Relaxation rate of a birth–death process with inflow

A count n = 0, 1, 2, … rises by one at rate b(n) = 6 (inflow) and falls by one at rate d(n) = 0.05n(n − 1)(n − 2) + 3n/(n + 6) (three-body loss + Michaelis–Menten removal). Bound the generator's gap Δ, with no cut-off on n.

Bounds are rounded outwards (lower ones down, upper ones up), and the constant B in Hardy's inequality is rounded up. Percentages come from the printed bounds.

For any observable f, the differences f(n+1) − f(n) decay under a tridiagonal matrix whose row n is −d(n), a(n) = b(n) + d(n+1), −b(n+1). Constants drop out, so its lowest level is Δ. A positive trial vector with successive ratios v(n) gives Chen's Barta-type bound Δ ≥ inf κ(n), κ = a(n) − d(n)/v(n−1) − b(n+1)v(n).
With v = 1, κ = (3n⁴ + 36n³ + 87n² − 126n + 360)/[20(n + 6)(n + 7)], and runs 3/7, 9/28, 0.55, 1.1, 108/55, 69/22, …. Its least value is at n = 1, so Δ ≥ 9/28.

From π(n+1)/π(n) = b(n)/d(n+1), the equilibrium π runs 0.00016, 0.0023, 0.018, 0.084, 0.211, 0.290, 0.232, 0.115, 0.037, 0.0083, …, with median 5. Hardy's inequality gives Δ ≥ 1/(4B), where B is the largest product of a tail's probability and the resistance Σ1/(πb) between it and the median. From the unrounded π, the largest on each side are 0.105 × 2.77 for n ≤ 3 and 0.394 × 0.575 for n ≥ 6. So Δ ≥ 1/(4 × 0.291) ≥ 0.859.

To force κ ≥ x, take p(n) = b(n+1)v(n) from the pivots p(n) = a(n) − x − b(n)d(n)/p(n−1):
n | b | d | a | p at x = 2.57, rounded down | at 2.58, up
0 | 6 | 0 | 45/7 | 3.858 | 3.849
1 | 6 | 3/7 | 6.75 | 3.513 | 3.502
2 | 6 | 0.75 | 7.3 | 3.449 | 3.436
3 | 6 | 1.3 | 8.4 | 3.568 | 3.55
4 | 6 | 2.4 | 114/11 | 3.757 | 3.728
5 | 6 | 48/11 | 13.5 | 3.961 | 3.897
6 | 6 | 7.5 | 471/26 | 4.184 | 3.989
7 | 6 | 315/26 | 858/35 | 4.57 | 3.712
8 | 6 | 648/35 | 33 | 6.122 | 0.4939
9 | 6 | 27 | 43.875 | – | −286.7
As p(8) ≥ b(9), continue with v = 1. Then κ(9 + j) − 2.57 ≥ (15j⁴ + 720j³ + 12328j² + 86713j + 199320)/[100(j + 15)(j + 16)] ≥ 0, so Δ ≥ 2.57. The pivot −286.7 shows that a finite block has a level at or below 2.58, so Δ ≤ 2.58.

The same two tests, with x optimized:
pivots kept | tail v | Δ ≥ | Δ ≤ | width over the best upper bound | seconds
2 | 1 | 0.328 | 4.98 | 181% | 0.1
3 | 1 | 0.523 | 4.18 | 142% | 0.1
5 | 1 | 1.58 | 3.21 | 63% | 0.1
7 | 1 | 2.45 | 2.70 | 9.7% | 0.1
9 | 1 | 2.5706 | 2.5802 | 0.37% | 0.1
10 | 1 | 2.57345 | 2.57463 | 0.046% | 0.1
12 | 1 | 2.57378 | 2.57380 | <0.001% | 0.1

So 2.57378 ≤ Δ ≤ 2.57380, a width of under 0.001% of the upper bound. Hardy reaches 33% of that bound, and v = 1 reaches 12%. The test function n has ⟨b⟩/Var n ≈ 6.00/1.92, about 1.21 times that bound (uncertified).